Moment hierarchy for the spin-1/2 Heisenberg model on the honeycomb lattice with centred hexagons, J = (1, 0.5)

Spins 1/2 sit on the infinite honeycomb lattice with centred hexagons. Its 2D cell has three sites (A1, A2, B), and A2(0,1) is A2 shifted by (0,1) cells. Each cell's nine bonds form two symmetry classes:
class 1, J₁ = 1: A1–A2, A1–A2(0,1), A1–A2(−1,1) (making a connected net)
class 2, J₂ = 0.5: A1–B, A1–B(−1,0), A1–B(−1,1), A2–B, A2–B(−1,0), A2–B(0,−1) (spokes, making a connected net)
H = Σ J Sᵢ·Sⱼ counts each bond once, with ħ = 1. Bound the ground-state energy per site, e.

Bounds and proved ranges are rounded outwards (lower ends down, upper ends up). Gaps and percentages come from the printed numbers.

Let c₁, c₂ be the means of ⟨S·S⟩ over each class. Then e = c₁ + c₂. Squares give a first bound. Their four-spin terms cancel by S×S = iS, and an unbonded pair is given its extreme S·S.
Let S be A1's spin, and L₁ the sum over A2, A2(0,1), A2(−1,1) and L₂ the sum over B, B(−1,0), B(−1,1). For U = −2.73 S − 0.5 L₁ − 0.33 L₂ + iS×(L₁ + 0.66 L₂) and V = 1.37 + S·(L₁ + 0.66 L₂),
  0 ≤ U†·U + V² = 7.466575 + 8.93 S·L₁ + 6.3426 S·L₂ + L₁² + 1.32 L₁·L₂ + 0.4356 L₂².
On average S·L₁ = 3c₁, S·L₂ = 3c₂, L₁² ≤ 3.75, L₁·L₂ ≤ 0.75 + 6c₂ and L₂² ≤ 3.75, so 26.79 c₁ + 26.9478 c₂ ≥ −13.840075.
Multiplying by 0.03711 gives e ≥ −0.51361 + R, with the remainder R = 0.00583 c₁ − 0.00004 c₂ (rounded away from zero). Since c₁ ≥ −3/4 and c₂ ≤ 1/4, R ≥ −0.00439. So e ≥ −0.5180.

Any state bounds e from above. These repeat a unit along the given cell vectors, perhaps with commuting or disjoint gates on top, so that interval arithmetic can evaluate them on the infinite lattice.
optimized unit | repeated by | e ≤
three unentangled spins | (1,0) (0,1) | −0.2812
three spins with 9 commuting gates exp(−iθSᶻSᶻ), one a bond, in local axes | (1,0) (0,1) | −0.3802
one 15-site cluster | (2,−3) (1,1) | −0.3694
one 15-site cluster joined by three 4-site and one 3-site gate | (2,−3) (1,1) | −0.3941

The matrix ⟨P†Q⟩ over any list of operators is positive semidefinite in every state. A ground state averaged over symmetries keeps its energy, so entries can be equated under translations and 12 point operations, and many vanish or coincide by spin symmetries and time reversal. Optimizing over the remaining entries, or moments, is a semidefinite program, whose dual certificate is verified in interval arithmetic. Lists are centred on A1 and B, with 1 included, and reach is the sum of an operator's sites' distances from the centre, in bonds. For example, with A1, A2, B as sites 0 to 2, the matrix's real part, summed over components, includes
P \ Q | S₀ | S₁ | S₂ | iS₀×S₁ | iS₀×S₂
S₀ | 3/4 | c₁ | c₂ | −c₁ | −c₂
S₁ | c₁ | 3/4 | c₂ | c₁ | 0
S₂ | c₂ | c₂ | 3/4 | 0 | c₂
iS₀×S₁ | −c₁ | c₁ | 0 | 3/8 − (1/2)c₁ | (1/2)c₂
iS₀×S₂ | −c₂ | 0 | c₂ | (1/2)c₂ | 3/8 − (1/2)c₂

rung | operators added (how many at each centre) | moments | e ≥ | relative gap to −0.3941 | uncertified c₁, c₂ | seconds
1 | Sᵢ to reach 1 (7+7) | 6 | −0.8438 | 114% | −0.66, −0.19 | <0.1
2 | Sᵢ to reach 4 (61+61) | 48 | −0.8438 | 114% | −0.66, −0.19 | <0.1
3 | Sᵢ·Sⱼ on bonds to reach 4 (42+42) | 105 | −0.5794 | 47% | −0.49, −0.09 | 0.1
4 | Sᵢ×Sⱼ on bonds to reach 6 (90+90) | 373 | −0.4555 | 16% | −0.34, −0.12 | 0.7
5 | rank-2 SᵢSⱼ on bonds to reach 4 (42+42) | 373 | −0.4555 | 16% | −0.34, −0.12 | 0.8
6 | products of spins two steps apart to reach 3 (135+135) | 1096 | −0.4403 | 12% | −0.33, −0.11 | 2
7 | three-spin products to reach 2 (60+60) | 1396 | −0.4333 | 9.9% | −0.32, −0.11 | 4
8 | Sᵢ·Sⱼ on bonds to reach 6 (90+90); Sᵢ×Sⱼ on bonds to reach 8 (156+156); rank-2 SᵢSⱼ on bonds to reach 6 (90+90); three-spin products to reach 4 (276+276) | 4364 | −0.4269 | 8.3% | −0.32, −0.11 | 52
Rank 2 is the symmetric traceless part of the tensor product, and pairs two steps apart get all three products. Three-spin products live on connected triples, as Sᵢ(Sⱼ·Sₖ) and Sᵢ·(Sⱼ×Sₖ). The levels of a three-arm star require 3c₁ ≥ −1.25, but rungs 1, 2 and 3 have −1.98, −1.98 and −1.47. Rung 4 has −1.02.

Starting from rung 7's −0.4333, each group of operators is either dropped or extended by one shell, and the extensions' gains were used to choose rung 8:
operators | e ≥ if dropped | next reach (how many) | moments | e ≥ if extended
Sᵢ | −0.4437 | 5 (91+91) | 1678 | −0.4332
Sᵢ·Sⱼ on bonds | −0.4336 | 5 (72+72) | 1514 | −0.4329
Sᵢ×Sⱼ on bonds | −0.4444 | 7 (132+132) | 1705 | −0.4320
rank-2 SᵢSⱼ on bonds | −0.4333 | 5 (72+72) | 1514 | −0.4333
products of spins two steps apart | −0.4356 | 4 (261+261) | 2013 | −0.4325
three-spin products | −0.4403 | 3 (156+156) | 1753 | −0.4291
Dropping Sᵢ×Sⱼ on bonds costs most, 0.0111 or 28% of that rung's gap. Of the extensions that were run, that of three-spin products gains most, 0.0042 or 11% of that rung's gap. Adding Sᵢ·Sⱼ on bonds gained 0.2644 at first, but only 0.0003 of that is lost by dropping them now.

Rung 8 raises the −0.5180 worked out above to −0.4269, with a separate certificate that isn't printed. So −0.4269 ≤ e ≤ −0.3941, which is 0.1129 to 0.1457 below the unentangled state's −0.2812. Diagonalizing 18 sites with periods (2,−2) (1,2) gives an uncertified −0.4168. Minimizing and maximizing a mean under rung 7 and e ≤ −0.3941 bounds it too.
symmetry-averaged mean | rung 8, uncertified | best trial state | proved range
c₁ | −0.320 | −0.312 | −0.381 to −0.187
c₂ | −0.107 | −0.082 | −0.207 to −0.013
S·S on A1–A1(1,0) (2 steps) | 0.170 | not run | 0.015 to 0.240
S·S on A1–A2(1,0) (2 steps) | −0.117 | not run | −0.269 to 0.113
S·S on A1–A2(0,−1) (3 steps) | −0.128 | not run | −0.286 to 0.135
S·S on A1–B(1,0) (3 steps) | −0.066 | not run | −0.192 to 0.123
S·S on A1–A1(2,0) (4 steps) | 0.145 | not run | not run

At other values of J₂, rung 7 and a state with commuting gates, its repeating unit and angles chosen afresh for each row, give these bounds, beside the rung's uncertified means:
J₂ | e ≥ | e ≤ | relative gap | c₁ | c₂ | S·S on A1–A1(1,0)
−0.1 | −0.3836 | −0.3471 | 11% | −0.38 | 0.02 | 0.19
0.1 | −0.3837 | −0.3472 | 11% | −0.38 | −0.02 | 0.18
0.3 | −0.3994 | −0.3573 | 12% | −0.36 | −0.06 | 0.18
0.7 | −0.4886 | −0.4176 | 17% | −0.26 | −0.16 | 0.17
0.9 | −0.5618 | −0.4700 | 20% | −0.21 | −0.20 | 0.16
1.3 | −0.7251 | −0.6181 | 17% | −0.17 | −0.21 | 0.17